Gap of a valence-bond solid of spins 3/2 and 1

An infinite chain repeats the sites A, B, C, D, E, F, of spins 3/2, 1, 1, 1, 1, 3/2. H = Σhᵢ has 4P(5/2) on AB, P(2) on BC, P(2) on CD, 3P(2) on DE, 4P(5/2) on EF and P(2) + P(3) on FA, where P(J) projects two neighbours on total spin J. Bound the bulk gap Δ.

All bounds are rounded outwards (lower ones down, upper ones up). The percentage width comes from the printed bounds, as does the percentage after “at least”, which is rounded down.

The ground state Ω has n = 1, 1, 1, 1, 1, 2 spin-½ singlets on AB, BC, CD, DE, EF, FA, which caps J at 3/2, 1, 1, 1, 3/2, 1, and is unique by the AKLT argument. With x = Sᵢ·Sᵢ₊₁:
AB, EF: J = 1/2, 3/2, 5/2 has x = −5/2, −1, 3/2, so h = (2x + 5)(x + 1)/5
BC, CD: J = 0, 1, 2 has x = −2, −1, 1, so h = (x + 2)(x + 1)/6
DE: J = 0, 1, 2 has x = −2, −1, 1, so h = (x + 2)(x + 1)/2
FA: J = 0, 1, 2, 3 has x = −15/4, −11/4, −3/4, 9/4, so h = −(4x + 15)(4x + 11)(x − 3)/360

Upper bounds. The single mode ΣuᵢSᵢᶻΩ is orthogonal to Ω. Sᵢᶻ raises a bond's total spin J by at most 1, so the bond costs K|uᵢ − uᵢ₊₁|², with K the product of the top J's probability, the mean squared matrix element and the first penalty. Correlations are ⟨SᵢᶻSⱼᶻ⟩ = (Sᵢ+1)(Sⱼ+1)/3 times −n/(n+2) for each bond between.
bond | J: probability | squared element | K | −n/(n+2)
AB | 1/2: 4/9, 3/2: 5/9 | 3/2 → 5/2: 3/10 | 2/3 | −1/3
BC | 0: 1/3, 1: 2/3 | 1 → 2: 5/18 | 5/27 | −1/3
CD | 0: 1/3, 1: 2/3 | 1 → 2: 5/18 | 5/27 | −1/3
DE | 0: 1/3, 1: 2/3 | 1 → 2: 5/18 | 5/9 | −1/3
EF | 1/2: 4/9, 3/2: 5/9 | 3/2 → 5/2: 3/10 | 2/3 | −1/3
FA | 0: 3/8, 1: 5/8 | 1 → 2: 2/3 | 5/12 | −1/2
For uᵢ = (−1)ⁱ a cell has energy 289/27 and squared norm 4633/291, so Δ ≤ 0.673. Multiplying uᵢ by 1, 0, 4, 2, −1, 2 on A, B, C, D, E, F changes these to 1649/108 and 62791/1940, so Δ ≤ 0.472. Optimizing a plane wave that alters Ω's matrix-product tensors on 1, 2, 3, 4 sites (15, 48, 140, 416 parameters, 0.6 s) gives Δ ≤ 0.461, 0.4399, 0.4386, 0.4384 at a phase per cell of 0. On 3 sites, waves with Sᶻ = 0, 1, 2 give 0.4386, 0.4386, 0.952.

On three sites the penalized spins of the two bonds overlap by 6j symbols. The lowest sectors of h₁ + h₂ with several states in which both bonds can be penalized:
sites | total spin | bond spins | overlaps | least nonzero level
ABC | 3/2 | 5/2 × 2 | [[√5/10]] | 5E² − 25E + 19 = 0, E = (25 − 7√5)/10
ABC | 5/2 | 5/2 × 2 | [[√30/10]] | 5E² − 25E + 14 = 0, E = (25 − √345)/10
BCD | 1 | 2 × 2 | [[1/6]] | 5/6
BCD | 2 | 2 × 2 | [[1/2]] | 1/2
CDE | 1 | 2 × 2 | [[1/6]] | 12E² − 48E + 35 = 0, E = (12 − √39)/6
CDE | 2 | 2 × 2 | [[1/2]] | 4E² − 16E + 9 = 0, E = (4 − √7)/2
DEF | 3/2 | 2 × 5/2 | [[√5/10]] | 5E² − 35E + 57 = 0, E = (35 − √85)/10
DEF | 5/2 | 2 × 5/2 | [[√30/10]] | 5E² − 35E + 42 = 0, E = (35 − √385)/10
EFA | 1 | 5/2 × 2 | [[√5/10]] | 5E² − 25E + 19 = 0, E = (25 − 7√5)/10
EFA | 2 | 5/2 × 2,3 | [[√35/10,√2/10]] | (E − 1)(25E² − 125E + 63) = 0, E = (25 − √373)/10
EFA | 3 | 5/2 × 2,3 | [[2√5/5,√5/5]] | 1
FAB has the same least levels as EFA.
Over all sectors, listed or not, the nonzero levels are at least 0.6425 on ABC; 1/2 on BCD; 0.6771 on CDE; 1.5378 on DEF; 0.5686 on EFA and FAB. As H² ≥ Σ(hᵢ + hᵢ₊₁)² − Σhᵢ², and h² is at most its largest weight times h, H² ≥ γH holds with γ, set by AB, equal to 0.5686 + 0.6425 − 4, which is not positive.

Lower bounds. Let εₘ be the least nonzero level of m consecutive terms with open ends. Terms more than 1 apart commute, so their products are ≥ 0, and ‖h‖ ≤ 4. Squaring the block and adding its translates, as Knabe did, then gives Δ ≥ (mεₘ − 4)/(m − 1), which no length below makes positive. Gosset and Mozgunov's weights j(m + 1 − j) on the terms give (28/27)(ε₆ − 3/7) at m = 6. More flexibly, a semidefinite program makes Σᵢⱼhᵢhⱼ/(m − |i − j|) − γΣhᵢ/m + Y⊗1 − 1⊗Y ≥ 0 on the block, where Y acts on the excited states of m − 1 terms, within each total spin. Over all translates Y cancels and only distant products are missing, so H² ≥ γH and Δ ≥ γ.
m | largest matrix | εₘ ≥ | its total spin and sites | Gosset–Mozgunov | unknowns in Y | γ | seconds
2 | 3 | 1/2 | 2, BCD | none | 7 | fails (≈ −0.19) | 0.04
3 | 8 | 0.4795 | 2, EFAB | none | 56 | 0.357 | 0.2
4 | 21 | 0.4764 | 2, EFABC | none | 428 | 0.4292 | 0.4
5 | 56 | 0.4447 | 2, EFABCD | none | 3338 | 0.4371 | 9.9
6 | 181 | 0.4468 | 2, EFABCDE | 0.0189 | – | not run | 0.4

What mattered at m = 4. Each version of that inequality is limited by a worst block state (uncertified), whose products at distance 0, 1, … add up to about the best γ, in units of its energy. With Y = 0 it has 7, 69, 9, 15% of its energy on successive terms, whereas Y forces equal shares, on average over where the block starts.
version | % of its energy in the leading parts of h | products by distance | γ
Y = 0 | FA(2): 67, BC(2): 15, AB(5/2): 9, EF(5/2): 8, the rest: 1 | 1.500, −1.415, 0.121, 0.002 | 0.207
no products beyond distance 1 | FA(2): 47, BC(2): 23, AB(5/2): 10, CD(2): 9, the rest: 11 | 1.556, −1.337 | 0.219
full | FA(2): 35, BC(2): 29, CD(2): 23, AB(5/2): 6, the rest: 7 | 1.348, −0.995, 0.074, 0.002 | 0.4292

So 0.4371 ≤ Δ ≤ 0.4384, a width of 0.30% of the upper bound. The bound from the best explicit u above is too high by at least 7.6%.